Ground-state phase diagram of the Ising model on the flattened diamond lattice

The infinite flattened diamond lattice has sites (0,0,0), (1,1,1), repeated with periods (0,0,4), (2,0,2) and (0,2,2), with metric R² = 7x² + 7y² + z². Each site has a spin σ = ±1, and H = Σ J σᵢσⱼ, counting each pair once, with couplings labelled by symmetry class.

class | R² | example | pairs per site
1 | 15 | (0,0,0) to (1,1,1) | 2
2 | 16 | (0,0,0) to (0,0,4) | 1
4 | 32 | (0,0,0) to (2,0,2) | 4
5 | 39 | (0,0,0) to (1,1,5) | 2

Bound the ground-state energy per site, E₀, for all real J₁, J₂, J₄ and J₅.

With spatial averages C = ⟨σᵢσⱼ⟩, the energy per site is E = 2J₁C₁ + J₂C₂ + 4J₄C₄ + 2J₅C₅. An inequality that holds in every state of a small cluster can be averaged over all the cluster's symmetry images. That makes it a linear constraint on these moments in any configuration, periodic or not. Below, a, b, c, … are the values on a cluster's sites, in order, and brackets give the classes of their pairs.

On the triangle a (0,0,0), b (1,1,1), c (2,0,2) [ab, bc in class 1; ac in 4], ⟨(a−b+c)²⟩ = 3 − 4C₁ + 2C₄ ≥ 1, as the sum is odd, so L₁ = 1 − 2C₁ + C₄ ≥ 0.
On the triangle a (0,0,−4), b (0,0,0), c (1,1,1) [bc in 1; ab in 2; ac in 5], (a−b+c)² ≥ 1 gives L₂ = 1 − C₁ − C₂ + C₅ ≥ 0.
On the sites of L₂, (a+b−c)² ≥ 1 gives L₃ = 1 − C₁ + C₂ − C₅ ≥ 0.
On (0,0,0), (2,0,2), (0,0,4) [ac in 2; ab, bc in 4], (a−b+c)² ≥ 1 gives L₄ = 1 + C₂ − 2C₄ ≥ 0.
On the sites of L₄, (a+b+c)² ≥ 1 gives L₅ = 1 + C₂ + 2C₄ ≥ 0.
On the sites of L₂, (b+c−a)² ≥ 1 gives L₆ = 1 + C₁ − C₂ − C₅ ≥ 0.
On the sites of L₂, (a+b+c)² ≥ 1 gives L₇ = 1 + C₁ + C₂ + C₅ ≥ 0.
On the sites of L₁, (a+b+c)² ≥ 1 gives L₈ = 1 + 2C₁ + C₄ ≥ 0.
On (1,1,−3), (0,0,0), (2,0,2) [ab in a further class 3, with R² = 23; bc in 4; ac in 5], (a+b+c)² ≥ 1 gives 1 + C₄ + C₅ + C₃ ≥ 0. On a (0,0,0), b (1,1,1), c (2,0,2), d (1,−1,3), e (0,0,4) [ab, bc, cd, de in 1; ae in 2; ad, be in 3; ac, bd, ce in 4], ⟨(a−b+c−d+e)²⟩ = 5 − 8C₁ + 2C₂ + 6C₄ − 4C₃ ≥ 1, so 2 − 4C₁ + C₂ + 3C₄ − 2C₃ ≥ 0. Adding these two with weights 2 and 1 cancels C₃ and leaves L₉ = 4 − 4C₁ + C₂ + 5C₄ + 2C₅ ≥ 0.
On (1,1,−3), (0,0,0), (2,0,2) [ab in 3; bc in 4; ac in 5], (b+c−a)² ≥ 1 gives 1 + C₄ − C₅ − C₃ ≥ 0. On a (0,0,0), b (1,1,1), c (2,0,2), d (1,−1,3), e (0,0,4) [ab, bc, cd, de in 1; ae in 2; ad, be in 3; ac, bd, ce in 4], ⟨(a+b+c+d+e)²⟩ = 5 + 8C₁ + 2C₂ + 6C₄ + 4C₃ ≥ 1, so 2 + 4C₁ + C₂ + 3C₄ + 2C₃ ≥ 0. Adding these two with weights 2 and 1 cancels C₃ and leaves L₁₀ = 4 + 4C₁ + C₂ + 5C₄ − 2C₅ ≥ 0.

These enclose a polytope with 9 vertices. As E is linear, its least value at a vertex bounds E₀ from below.

vertex | k with Lₖ = 0 | C₁ | C₂ | C₄ | C₅ | E
I | 1, 2, 3, 4, 6 | 1 | 1 | 1 | 1 | 2J₁ + J₂ + 4J₄ + 2J₅
II | 2, 4, 6, 7, 8 | −1 | 1 | 1 | −1 | J₂ + 4J₄ − 2J₁ − 2J₅
III | 1, 3, 4, 5, 7, 9 | 1/2 | −1 | 0 | −1/2 | J₁ − J₂ − J₅
IV | 1, 2, 5, 6, 8, 9, 10 | 0 | 1 | −1 | 0 | J₂ − 4J₄
V | 3, 4, 5, 7, 8, 10 | −1/2 | −1 | 0 | 1/2 | J₅ − J₁ − J₂
VI | 1, 2, 4, 7, 9 | 3/5 | −3/5 | 1/5 | −1 | (6J₁ − 3J₂ + 4J₄ − 10J₅)/5
VII | 1, 3, 5, 6, 10 | 1/5 | 1/5 | −3/5 | 1 | (2J₁ + J₂ − 12J₄ + 10J₅)/5
VIII | 2, 5, 7, 8, 9 | −1/5 | 1/5 | −3/5 | −1 | (J₂ − 2J₁ − 12J₄ − 10J₅)/5
IX | 3, 4, 6, 8, 10 | −3/5 | −3/5 | 1/5 | 1 | (4J₄ + 10J₅ − 6J₁ − 3J₂)/5

Periodic structures realize these:
I: σ = +1 everywhere.
II: σ = −1 only where x ≡ 0 mod 2 (2-site cell).
III: σ = −1 only where x + y − z ≡ 0, 1 mod 8 (4-site cell).
IV: σ = −1 only where z ≡ 0, 3 mod 4 (4-site cell).
V: σ = −1 only where x + y − z ≡ 0, 5 mod 8 (4-site cell).
VI: σ = −1 only where z ≡ 0, 1, 2, 3, 4 mod 10 (10-site cell).
VII: σ = −1 only where z ≡ 0, 1 mod 5 (10-site cell).
VIII: σ = −1 only where z ≡ 0, 1, 3, 4, 7 mod 10 (10-site cell).
IX: σ = −1 only where z ≡ 0, 2 mod 5 (10-site cell).

As all 9 are realized, the bound is always exact. A realized vertex is a ground state wherever no adjacent vertex (in brackets) is lower, for example:
VII: 2J₁ + J₂ + 8J₄ ≥ 0 (I), J₁ + 4J₄ ≥ 2J₂ + 5J₅ (III), 2J₂ ≥ J₁ + 4J₄ + 5J₅ (IV), 12J₄ ≥ 7J₁ + 6J₂ + 5J₅ (V), 4J₄ ≥ 2J₁ + J₂ (IX).
VIII: J₂ + 8J₄ ≥ 2J₁ (II), 7J₁ + 12J₄ + 5J₅ ≥ 6J₂ (III), J₁ + 2J₂ + 5J₅ ≥ 4J₄ (IV), 4J₄ + 5J₅ ≥ J₁ + 2J₂ (V), 2J₁ + 4J₄ ≥ J₂ (VI).
IX: 2J₁ + J₂ + 2J₄ ≥ 0 (I), 2J₂ + 4J₄ ≥ J₁ + 5J₅ (II), 3J₁ + 4J₂ ≥ 12J₄ + 5J₅ (IV), J₁ ≥ 2J₂ + 4J₄ + 5J₅ (V), 2J₁ + J₂ ≥ 4J₄ (VII).

The last table starts from the box in which each moment has its own range, and admits the Lₖ by cluster size. It counts the region's vertices and those that a structure realizes. The searches whose results were kept took 0.9 s.

inequalities | vertices | realized | relative volume
none | 16 | 2 | 9.09
up to 3 sites | 11 | 9 | 1.01
up to 5 sites | 9 | 9 | 1.00